Quantum free energy of a fourfold warped Mexican hat at T = 1

With ħ and Boltzmann's constant 1, H = (p_x² + p_y²)/2 + V on the whole plane, and V = −x² − y² + (x² + y²)² + (1/2)x²y². Bound F = −T ln Z, where Z = tr e^(−H/T).

Bounds are rounded outwards (lower ones down, upper ones up), and the gaps between them come from the printed numbers, unless stated otherwise.

Expanded, V = x⁴ + (5/2)x²y² + y⁴ − x² − y².

Take a Gaussian state centred at 0 with covariances [1/3, 0; 0, 1/3] in position and [4/3, 0; 0, 4/3] in momentum. By Wick, ⟨x⁴⟩ = 1/3, ⟨x²y²⟩ = 1/9, ⟨y⁴⟩ = 1/3, ⟨x²⟩ = 1/3 and ⟨y²⟩ = 1/3, so ⟨H⟩ = 4/3 + 1/3 + 5/18 + 1/3 − 1/3 − 1/3 = 29/18. The covariances' product has eigenvalues (n + ½)² = 4/9, 4/9, and those Bose occupations give the entropy S = Σ[(n + 1)ln(n + 1) − n ln n] ≈ 0.95694. Any state has ⟨H⟩ − TS ≥ F (Gibbs–Bogoliubov), so F ≤ 0.6542.

Oscillator states |n,m⟩ of frequencies 2 and 2 have ⟨H⟩ = (3/8)n² + (5/8)nm + (3/8)m² + (19/16)n + (19/16)m + 33/32, whose lowest values are 1.031, 2.594, 2.594, 4.781, 4.906, 4.906. By Peierls's inequality their Boltzmann factors sum to at most Z, so all those with n, m ≤ 17 together give F ≤ 0.6333.

From below, V = x² + y² − 1 + P with P = (x² + y² − 1)² + (1/2)(xy)² ≥ 0. Dropping P lowers every level, and leaves a harmonic well with floor −1 and ω² = 2, 2. The floor plus Σ T ln(2 sinh(ω/2T)), about −1.00000 + 0.42856 + 0.42856, gives F ≥ −0.1429.

Golden–Thompson, tr e^(A+B) ≤ tr e^A e^B, puts F above its classical value: Z ≤ (T/2π) ∫e^(−V/T). The first factor is 0.15915, and interval arithmetic puts the integral at most 5.1602, so F ≥ 0.1969.

Jensen's inequality for paths about their centroid (Feynman–Hibbs) smears V with variance 1/(12T) = 1/12 into x⁴ + (5/2)x²y² + y⁴ − (7/24)x² − (7/24)y² − 31/288. The same formula then bounds Z from below, with an integral of at least 3.5584, so F ≤ 0.5686.

Another split, picked for its gap in a larger basis, is V = 7x² + 7y² − 16 + P with P = (x² + y² − 4)² + (1/2)(xy)². Now keep P, and let Π project on the harmonic well's states of few quanta. The levels of ΠHΠ bound F from above. Replacing P by the smaller PΠ(ΠPΠ)⁻¹ΠP (Bazley–Fox) bounds it from below, and changes only finitely many harmonic levels, so the rest sum exactly. Gaps are relative to the estimated mean energy above V's minimum, Δ ≈ 1.86.
quanta | states | F ≥ | F ≤ | gap/Δ | time
1 | 3 | −6.008 | 1.496 | 403% | <0.01 s
2 | 6 | −2.842 | 0.900 | 201% | <0.01 s
4 | 15 | 0.440 | 0.588 | 8.0% | <0.01 s
6 | 28 | 0.5407 | 0.5428 | 0.11% | 0.01 s
8 | 45 | 0.54142 | 0.54170 | 0.015% | 0.01 s
12 | 91 | 0.5414705 | 0.5414725 | 0.00011% | 0.04 s
16 | 153 | 0.5414708 | 0.5414709 | 5.4×10⁻⁶% | 0.09 s
With 28 states the first levels lie in [0.9460, 0.9463], [2.523, 2.527], [2.523, 2.527], [4.409, 4.411], [4.549, 4.552], [4.990, 4.994]. With the first split, 45 states would leave an unrounded gap of 0.60% of Δ. That split's harmonic bound beats the first row's lower bound.

These are the bounds on F over a range of temperatures, with each simple method's parameters chosen anew.
T | harmonic: F ≥ | classical: F ≥ | 153 states | Gaussian: F ≤ | Peierls: F ≤ | Hibbs: F ≤
2 | −2.005 | −1.262 | [−1.007, −1.006] | −0.776 | −0.852 | −0.999
1 | −0.143 | 0.196 | [0.541, 0.542] | 0.655 | 0.634 | 0.569
1/2 | 0.368 | 0.449 | [0.904, 0.905] | 0.969 | 0.965 | 0.993
1/4 | 0.455 | 0.343 | [0.945, 0.946] | 0.998 | 0.998 | 1.326